A lower bound from overlapping impurity models for a C₁₃H₁₃ cation with one hexagon in the Hubbard model

The neutral parent is C₁₃H₁₃, with the SMILES [CH2]C=Cc1ccc(C=C)cc1C=C. Its 13 carbons, numbered in that order, have one π orbital each, and the 13 bonds are 1–2–…–9, 10–11–12–13, 4–11 and 7–10. The Hamiltonian is H = −t Σ hᵢⱼ + U Σ nᵢ↑nᵢ↓, where hᵢⱼ = Σσ (c†ᵢσ cⱼσ + h.c.) hops along a bond. Here t = 1 and U = 2, so energies are in units of t.

We bound E₀, the lowest energy of this finite lattice model with 12 π electrons, by writing H as small impurity models plus free electrons.

Bounds are rounded outwards (lower ones down, upper ones up). Gaps and their percentages come from the printed numbers.

The Hückel levels are ±2.307, ±1.748, ±1.487, ±1.179, ±0.736, ±0.693 and 0, so 12 free electrons close a shell below a gap of 0.693. The best determinant found, which breaks spin symmetry with |n↑ − n↓| up to 0.24, gives −10.719 and a matrix-product state of bond dimension 320 gives E₀ ≤ −11.671. The difference, 0.952, serves as the correlation energy.

Let P be the spin-summed density matrix of free electrons at a temperature τ. For τ = 0.5, the best of seven tried for single atoms, the chemical potential is −0.21 and the occupations, each rounded from its full value, are 1.97, 1.91, 1.86, 1.75, 1.48, 1.45, 0.80, 0.28, 0.26, 0.12, 0.07, 0.04 and 0.01. In P, atom i is tied to just one other orbital, its bath fᵢ ∝ Σ Pᵢⱼcⱼ over j ≠ i. Since 2n↑n↓ = (n − 1)² + (n − 1), we take from H, for each atom, the two-orbital piece (nᵢ − 1)² − vΣσ(c†ᵢσfᵢσ + h.c.) + a(nᵢ − 1) + b(Σσ f†ᵢσfᵢσ − 1), with fᵢ normalized. What remains has no interaction, and the lowest energies of all the parts add up to a lower bound, although the fᵢ overlap. A piece's lowest energy is taken over all electron numbers. Below, fᵢ is row i of 100P, rounded and without its smallest entries; v, a and b are tuned; and the slack is the piece's mean in the trial state less its bound.

atom | fᵢ ∝ | v | a | b | energy ≥ | slack
1 | 64c₂ − 9c₄ + 6c₃ | 0.36 | 0.6 | 0.23 | −0.3986 | 0.063
2 | 64c₁ + 55c₃ − 8c₅ − 6c₁₁ + 3c₄ | 0.63 | 0.49 | 0.35 | −0.8590 | 0.049
3 | 55c₂ + 50c₄ − 7c₆ + 6c₁ − 6c₁₂ − 5c₁₀ + 4c₅ + 3c₁₁ | 0.41 | 0.6 | 0.28 | −0.4775 | 0.087
4 | 51c₅ + 50c₃ + 45c₁₁ − 12c₇ − 9c₁ − 8c₁₃ + 3c₂ + 3c₆ + 3c₉ | 0.51 | 0.56 | 0.39 | −0.6410 | 0.070
5 | 59c₆ + 51c₄ − 15c₁₀ − 8c₂ − 6c₈ − 5c₁₂ + 4c₃ + 3c₇ | 0.49 | 0.53 | 0.38 | −0.6041 | 0.055
6 | 59c₅ + 50c₇ − 13c₁₁ − 9c₉ − 7c₃ + 3c₄ + 3c₈ + 3c₁₃ | 0.47 | 0.57 | 0.35 | −0.5730 | 0.062
7 | 51c₁₀ + 50c₆ + 47c₈ − 12c₄ − 5c₁₂ + 4c₉ + 3c₅ | 0.55 | 0.59 | 0.44 | −0.7122 | 0.071
8 | 66c₉ + 47c₇ − 6c₅ − 5c₁₁ + 3c₆ + 3c₁₀ | 0.56 | 0.5 | 0.37 | −0.7295 | 0.055
9 | 66c₈ − 10c₁₀ − 9c₆ + 4c₇ + 3c₄ | 0.36 | 0.55 | 0.24 | −0.3937 | 0.045
10 | 53c₁₁ + 51c₇ − 15c₅ − 10c₉ − 10c₁₃ − 5c₃ + 3c₈ + 3c₁₂ | 0.44 | 0.56 | 0.28 | −0.5254 | 0.072
11 | 53c₁₀ + 48c₁₂ + 45c₄ − 13c₆ − 6c₂ − 5c₈ + 4c₁₃ + 3c₃ | 0.57 | 0.62 | 0.46 | −0.7493 | 0.068
12 | 66c₁₃ + 48c₁₁ − 6c₃ − 5c₅ − 5c₇ + 3c₁₀ | 0.53 | 0.57 | 0.43 | −0.6825 | 0.059
13 | 66c₁₂ − 10c₁₀ − 8c₄ + 4c₁₁ + 3c₆ | 0.36 | 0.54 | 0.24 | −0.3921 | 0.047

The 13 pieces add up to at least −7.7379. H's one-body matrix less theirs has eigenvalues e = −2.2076, −1.6110, −1.3826, −1.0648, −0.8014, −0.7852, −0.7838, −0.7808, −0.7449, −0.6728, −0.6067, −0.4069 and 0.1283, and the remainder is Σ e(n − 1) over those orbitals, plus (U/2)(12 − 13) = −1. With 12 electrons Σ e(n − 1) is at least −3.986, so E₀ ≥ −1 − 3.986 − 7.7379 = −12.7239. The 13 pieces' slacks add up to 0.803, which is 76% of the 1.0529 between this and the upper bound. The pieces take so much hopping that the gap at the Fermi level shrinks from 0.693 to almost nothing in the remainder.

With P unrounded, τ sets how far the baths reach. A piece can also be a bond with its baths (orthogonalized to it and each other), any one-body terms and tuned shares of U. Each bound is found and verified in about 0.3 s for atoms and 1.3 s for bonds, and gaps are shares of the correlation energy.

τ | neighbours' share of Σ Pᵢⱼ², i ≠ j | E₀ ≥ from 13 atoms | gap | E₀ ≥ from 13 bonds | gap
0.1 | 85% | −12.853 | 124% | −12.075 | 42%
0.2 | 90% | −12.777 | 116% | −12.098 | 45%
0.3 | 93% | −12.711 | 109% | −12.095 | 45%
0.5 | 96% | −12.681 | 106% | −12.053 | 40%
0.7 | 98% | −12.737 | 112% | −12.053 | 40%
1 | 99% | −12.849 | 124% | −12.085 | 43%
2 | 99.9% | −13.041 | 144% | −12.180 | 53%

Without baths, the bounds and gaps are −16.300 (486%) for atoms, −14.434 (290%) for bonds, −12.983 (138%) for triples and −12.414 (78%) for connected sets of four. At best, −12.053 ≤ E₀ ≤ −11.671. At other U, the best of those temperatures give:

U | best determinant | E₀ ≤ | τ | E₀ ≥ from atoms | gap | τ | E₀ ≥ from bonds | gap
0.5 | −14.899 | −14.959 | 0.1 | −15.050 | 152% | 0.1 | −14.989 | 50%
1 | −13.503 | −13.744 | 0.1 | −14.080 | 139% | 0.1 | −13.849 | 44%
4 | −6.902 | −8.779 | 1 | −10.757 | 105% | 1 | −9.540 | 41%
8 | −4.242 | −6.023 | 2 | −8.867 | 160% | 2 | −7.297 | 72%